First hole band in a continuum model of twisted bilayer MoS₂ at 2.5°

Take a moiré period of 7.2 nm and a mass of 0.55 mₑ, rounded so that a wave p = (h, j), in reciprocal vectors 60° apart, costs 70|p|² = 70(h² + hj + j²) meV. Summing over g = (1, 0), (−1, 1), (0, −1), and with illustrative couplings, one valley's holes see −22 Σ cos(g·r + 50°) in layer 1 and −22 Σ cos(g·r − 50°) in layer 2. Tunnelling out of layer 2 multiplies by −24 Σ exp(iq·r), over q = (−1/3, −1/3), (2/3, −1/3), (−1/3, 2/3). Bloch vector k has p = k + G + K in layer 1 and k + G − K in layer 2, with K = (1/3, 1/3). G is any reciprocal vector. With bands E₁(k) ≤ E₂(k) ≤ …, bound the first one's width W and the gap Δ = min E₂ − max E₁, and test whether the band is topological.

Bounds not marked as approximate are rounded outwards (lower ones down, upper ones up), scaled squared distances up and margins down. Percentages and bounds on W and Δ come from the printed numbers.

The potential is at least −42.5 and the tunnelling at most 72 in norm, so H ≥ 70|p|² − 114.5. Using that on the waves beyond a cutoff, in the Schur complement, gives a lower matrix to set against Ritz's. At Γ and ±K, combine each wave with its turns by 120°, which takes (1, 0) to (−1, 1), and by 240°, weighted by 1, ωᵐ and ω²ᵐ, with ω = exp(2πi/3). H conserves this rotation index m, and the waves with |p|² ≤ 1/3 give these small matrices:

k | m | layer: diagonal entry | size of coupling | lowest level ≤ | with more waves
Γ | 0 | 1: 70/3 − 22 cos 50° ≈ 9.192; 2: 70/3 − 22 cos 50° ≈ 9.192 | 48 | −38.80 | [−51.93, −51.92]
Γ | 1 | 1: 70/3 − 22 cos 170° ≈ 45.00; 2: 70/3 − 22 cos 170° ≈ 45.00 | 24 | 21.00 | [−4.73, −4.72]
Γ | 2 | 1: 70/3 − 22 cos 290° ≈ 15.81; 2: 70/3 − 22 cos 290° ≈ 15.81 | 24 | −8.19 | [−14.15, −14.14]
K | 0 | 1: 70/3 − 22 cos 50° ≈ 9.19; 2: 0 | 24√3 | −37.22 | [−54.83, −54.82]
K | 1 | 1: 70/3 − 22 cos 290° ≈ 15.81 | – | 15.81 | [−4.58, −4.57]
K | 2 | 1: 70/3 − 22 cos 170° ≈ 45.00 | – | 45.00 | [2.78, 2.79]

Inversion with the layers swapped gives −K the levels of K, with the same m. In the whole zone |k| ≤ 1/√3, and one lower matrix serves for all levels below −3 if the omitted waves lie higher:

waves | omitted waves at least | upper − lower for E₁ and E₂ at the corners
24 | 70(√(13/3) − 1/√3)² − 114.5 ≈ 44 | up to about 8.0
42 | 70(√(19/3) − 1/√3)² − 114.5 ≈ 149 | up to about 0.18
72 | 70(√(31/3) − 1/√3)² − 114.5 ≈ 372 | up to about 0.0010

The symmetry k → −k, the rotations and a mirror with complex conjugation leave 1/12 of the zone, a triangle with corners Γ = (0, 0), M = (1/2, 0) and K = (1/3, 1/3). Cut it into cells, and let μ ≤ E₁ be the lower matrix's least eigenvalue. For any point c, μ − 70|k − c|² is concave in k, so its least value at the corners bounds the whole cell. With rounded entries, four triangles give E₁ ≥ −56.24:

corners | μ there | c | 70 × squared distance to c | least difference
Γ, (1/4, 0), (1/6, 1/6) | −51.93, −53.32, −53.64 | (0.11, 0.1) | 2.32, 1.10, 0.81 | −54.45
(1/6, 1/6), (1/3, 1/12), K | −53.64, −54.24, −54.83 | (0.28, 0.25) | 2.05, 1.53, 1.00 | −55.83
(1/4, 0), M, (1/6, 1/6) | −53.32, −54.53, −53.64 | (0.36, 0.07) | 1.73, 1.03, 1.97 | −55.61
(1/3, 1/12), M, K | −54.24, −54.53, −54.83 | (0.41, 0.18) | 1.59, 1.71, 1.24 | −56.24

From above, freeze each cell's lowest state at its centre. Its energy is convex in k, so the corners prove E₁ ≤ −50.42:

corners | frozen state's energy there
Γ, (1/4, 0), (1/12, 1/12) | −50.42, −51.99, −52.26
(1/12, 1/12), (1/4, 0), (1/6, 1/6) | −51.94, −52.71, −53.10
(1/6, 1/6), M, K | −52.06, −52.58, −53.12
(1/4, 0), M, (1/6, 1/6) | −52.72, −52.88, −52.40

E₂ is bounded from below like E₁, after adding to the lower matrix a large multiple of the projector on the centre's lowest state, which has rank one. Conversely, E₁ ≤ −54.8288 at K, E₁ ≥ −51.9287 at Γ and E₂ ≤ −14.1434 at Γ, so Δ ≤ 37.7853 and W ≥ 2.9001. The slack is the distance to that, as a share of it. Now bisect the worst cell repeatedly, each half keeping its parent's bound if that is better. Here the corner values and distances aren't rounded.

triangles, at most | min E₁ ≥ | max E₁ ≤ | min E₂ ≥ | W ≤ | slack | time
4 | −56.15 | −50.42 | −14.96 | 5.73 | 98% | 0.3 s
16 | −54.897 | −51.927 | −14.144 | 2.970 | 2.4% | 1.2 s
64 | −54.8291 | −51.9270 | −14.1437 | 2.9021 | 0.069% | 2.8 s

So 2.9001 ≤ W ≤ 2.9021 and 37.7833 ≤ Δ ≤ 37.7853 meV. The band is isolated, with Δ/W ≥ 13, and has m = 0, 0 and 0 at Γ, K and −K. Up to sign, their sum is the Chern number modulo 3, so that is a multiple of 3, perhaps zero.

As the tunnelling varies from its 24 meV, these are the lowest state's m and the least margin by which it lies below the next:

tunnelling | Γ | K | −K
2 | 0, by 9.1 | 0, by 15 | 0, by 15
5 | 0, by 15 | 0, by 23 | 0, by 23
12 | 0, by 24 | 0, by 36 | 0, by 36
30 | 0, by 43 | 0, by 55 | 0, by 55